A Delsarte–Yudin test of 2 mutually unbiased bases in dimension 13 as a ground state of exp(−2r²) on ℂP¹²

N = 26 pure states of a system with 13 levels act as classical particles. Unit vectors x and y have the distance r = √(1 − |⟨x,y⟩|²). The energy E sums exp(−2r²) over all 325 pairs, and E₀ is its minimum. The candidate is 2 of the 14 mutually unbiased bases that are known to exist here.

Bounds are rounded outwards (lower ones down, upper ones up). Unlike other decimals, differences from a bound (also as percentages) use its printed value.

A vector is orthogonal to the 12 others of its basis, and has squared overlap 1/13 with the 13 in other bases.

With t = |⟨x,y⟩|², a pair has f(t) = exp(2t − 2). The zonal polynomials of ℂP¹² are P₁ = (13t − 1)/12, P₂ = (105t² − 28t + 1)/78, P₃ = (680t³ − 360t² + 45t − 1)/364, … Decimals are calculated from unrounded values, and then rounded.
t | partners n | f | P₁ | P₂ | P₃
0 | 12 | 0.1353353 | −1/12 | 1/78 | −1/364
1/13 | 13 | 0.1578431 | 0 | −15/2197 | 352/199927
So E/N = ½ Σ n f = 1.837992. The candidate's structure factors S_k = 1 + Σ n P_k are S₁ = 0, S₂ = 180/169, S₃ = 15224/15379, so it's a 1-design. Any configuration's S_k are sums of squares, and for h = Σ c_k P_k,
2E/N = 26c₀ − h(1) + Σ n (f − h) + Σ_(k≥1) c_k S_k.
A bound needs h ≤ f and c₁, c₂, … ≥ 0.

Interpolating f at its own 0, 1/13, 1/13 gives Newton coefficients 0.1353353, 0.2926015, 0.3001011, and h = 0.1593652 + 0.3226558 P₁ + 0.2229323 P₂. It proves E₀/N ≥ 1.7192, and misses the candidate by (c₂S₂)/2 ≈ 0.119.

With S₁ = 0 the 25 partners have the mean t = 1/25, so Jensen's inequality suggests a tangent there. At t = 1/25, f = 0.146607 and f′ = 0.2932139, so the tangent is h = 0.1574333 + 0.270659 P₁. The slack f − h = (t − 1/25)² f⁽²⁾(ξ)/2 is nonnegative, like every derivative of f. Hence E₀/N ≥ (26c₀ − h(1))/2 ≈ (26 × 0.1574333 − 0.4280923)/2, and
1.83258 ≤ E₀/N ≤ 1.83800.

These bounds differ by 0.00542, which is 3.5% of the 0.157 saved over random positions. Of the slack, 50.7% comes from t = 0 and 49.3% from t = 1/13. The candidate is not a ground state: numerical descent reaches a verified E/N ≤ 1.83259, which is below the candidate's E/N by 0.00540, or over 99% of the gap. So 1.83258 ≤ E₀/N ≤ 1.83259.